Charge transfer with three strictly correlated electrons on 6 sites of a honeycomb lattice

A finite lattice model has three electrons, at most one per site. Along two unit vectors at 60°, the sites are A (3,0), B (2,1), C (2,2), D (0,3), E (1,3), F (1,4):

     A
    B
     C
  D E
     F

The gate-screened pair energy 200(1/r − 1/√(r² + 16)) is rounded to w = 151, 70, 55, 34, 27, 20 at squared distances r² = 1, 3, 4, 7, 9, 12. For 0 ≤ x ≤ 0.65 the mean occupations are ρ = A 0.65 − x, B 1 − x, C 0.6, D 0.3, E 0.3 + x, F 0.15 + x. A plan is a mixture of configurations (lists of occupied sites) with these means, and V(x) is the least mean repulsion of any plan.

The pair energies are
    B   C  D   E   F
A 151  70 27  34  20
B     151 55  70  34
C         70 151  70
D            151  70
E                151

Lower bounds. For a potential u on the sites, let c be the least of repulsion minus summed u over the 20 configurations. Averaging over a plan gives V(x) ≥ c + Σ u_i ρ_i(x), a line of slope u_E + u_F − u_A − u_B. Each u below is optimal at the stated x, and a configuration that attains c is in brackets.
1. At x = 0, u = (117, 226, 167, 21, 50, 0) has c = 372 − 510 = −138 (ABC) and Σuρ = 423.55 − 293x, so V ≥ 285.55 − 293x.
2. At x = 0.65, u = (0, 50, 167, 167, 329, 167) has c = 205 − 496 = −291 (AEF) and Σuρ = 324.05 + 446x, so V ≥ 33.05 + 446x.
3. Lines 1 and 2 cross at x ≈ 0.34, where u = (0, 117, 168, 72, 168, 51) has c = 255 − 336 = −81 (ACE) and Σuρ = 297.45 + 102x, so V ≥ 216.45 + 102x.
4. Lines 1 and 3 cross at x ≈ 0.17, where u = (8, 117, 117, 21, 109, 0) has c = 255 − 234 = 21 (ABE) and Σuρ = 231.4 − 16x, so V ≥ 252.4 − 16x.
5. Lines 2 and 3 cross at x ≈ 0.53, where u = (0, 117, 234, 117, 279, 117) has c = 255 − 513 = −258 (ACE) and Σuρ = 393.75 + 279x, so V ≥ 135.75 + 279x.
6. Lines 1 and 4 cross at x ≈ 0.12, where u = (117, 226, 226, 21, 109, 0) has c = 372 − 569 = −197 (ABC) and Σuρ = 476.65 − 234x, so V ≥ 279.65 − 234x.
7. Lines 3 and 4 cross at x ≈ 0.30, where u = (0, 117, 117, 21, 117, 0) has c = 255 − 234 = 21 (ABE) and Σuρ = 228.6, so V ≥ 249.6.
8. Lines 3 and 5 cross at x ≈ 0.46, where u = (0, 117, 213, 117, 258, 96) has c = 255 − 471 = −216 (ACE) and Σuρ = 371.7 + 237x, so V ≥ 155.7 + 237x.
9. Lines 2 and 5 cross at x ≈ 0.61, where u = (0, 50, 167, 117, 279, 117) has c = 255 − 446 = −191 (ACE) and Σuρ = 286.55 + 346x, so V ≥ 95.55 + 346x.

Upper bounds. At both ends, and wherever the highest line changes, a plan attains it:
x = 0: 0.3 ABE + 0.3 BCD + 0.25 ABC + 0.1 ABF + 0.05 BCF costs 0.3·255 + 0.3·276 + 0.25·372 + 0.1·205 + 0.05·255 = 285.55.
Lines 1 and 6, x = 5.9/59 = 0.1: 0.4 ABE + 0.25 BCF + 0.2 BCD + 0.1 ACD + 0.05 ABC costs 0.4·255 + 0.25·255 + 0.2·276 + 0.1·167 + 0.05·372 = 256.25.
Lines 6 and 4, x = 27.25/218 = 0.125: 0.4 ABE + 0.275 BCF + 0.2 BCD + 0.1 ACD + 0.025 ACE costs 0.4·255 + 0.275·255 + 0.2·276 + 0.1·167 + 0.025·255 = 250.4.
Lines 4 and 7, x = 2.8/16 = 0.175: 0.3 ABE + 0.225 BCF + 0.2 BCD + 0.175 ACE + 0.1 BDF costs 0.3·255 + 0.225·255 + 0.2·276 + 0.175·255 + 0.1·159 = 249.6.
Lines 7 and 3, x = 33.15/102 = 0.325: 0.325 ACE + 0.3 BDF + 0.2 BCE + 0.1 BEF + 0.075 BCF costs 0.325·255 + 0.3·159 + 0.2·372 + 0.1·255 + 0.075·255 = 249.6.
Lines 3 and 8, x = 60.75/135 = 0.45: 0.35 BEF + 0.25 CDF + 0.2 ACE + 0.15 BCE + 0.05 BDE costs 0.35·255 + 0.25·210 + 0.2·255 + 0.15·372 + 0.05·276 = 262.35.
Lines 8 and 5, x = 19.95/42 = 0.475: 0.4 BEF + 0.225 CDF + 0.175 ACE + 0.125 BCE + 0.075 CDE costs 0.4·255 + 0.225·210 + 0.175·255 + 0.125·372 + 0.075·372 = 268.275.
Lines 5 and 9, x = 40.2/67 = 0.6: 0.4 BEF + 0.25 CEF + 0.2 CDE + 0.1 CDF + 0.05 ACE costs 0.4·255 + 0.25·372 + 0.2·372 + 0.1·210 + 0.05·255 = 303.15.
Lines 9 and 2, x = 62.5/100 = 0.625: 0.375 BEF + 0.3 CEF + 0.225 CDE + 0.075 CDF + 0.025 AEF costs 0.375·255 + 0.3·372 + 0.225·372 + 0.075·210 + 0.025·205 = 311.8.
x = 0.65: 0.35 BEF + 0.35 CEF + 0.2 CDE + 0.05 CDF + 0.05 DEF costs 0.35·255 + 0.35·372 + 0.2·372 + 0.05·210 + 0.05·372 = 322.95.
Mixing neighbouring plans attains it in between, so V is exact throughout. Its greatest sag below its end-to-end chord is 54.65, and relative to that the largest gap was 121% with 2 lines, 28% with 3, 25% with 4, 3.8% with 5 or 6 and 1.8% with 7 or 8.

At a kink two potentials are optimal, so their difference stops a combination of counts n from fluctuating:
x | slope | in every optimal plan
0.1 | −293 → −234 | n(CE) = 1
0.125 | −234 → −16 | n(DEF) = 1
0.175 | −16 → 0 | n(E) − n(A) = 0
0.325 | 0 → 102 | n(AB) = 1
0.45 | 102 → 237 | n(E) − n(AB) = 0
0.475 | 237 → 279 | n(CEF) = 2
0.6 | 279 → 346 | n(BC) = 1
0.625 | 346 → 446 | n(DEF) = 2
For any bias b between −234 and −16, V(x) − bx is least at x = 0.125.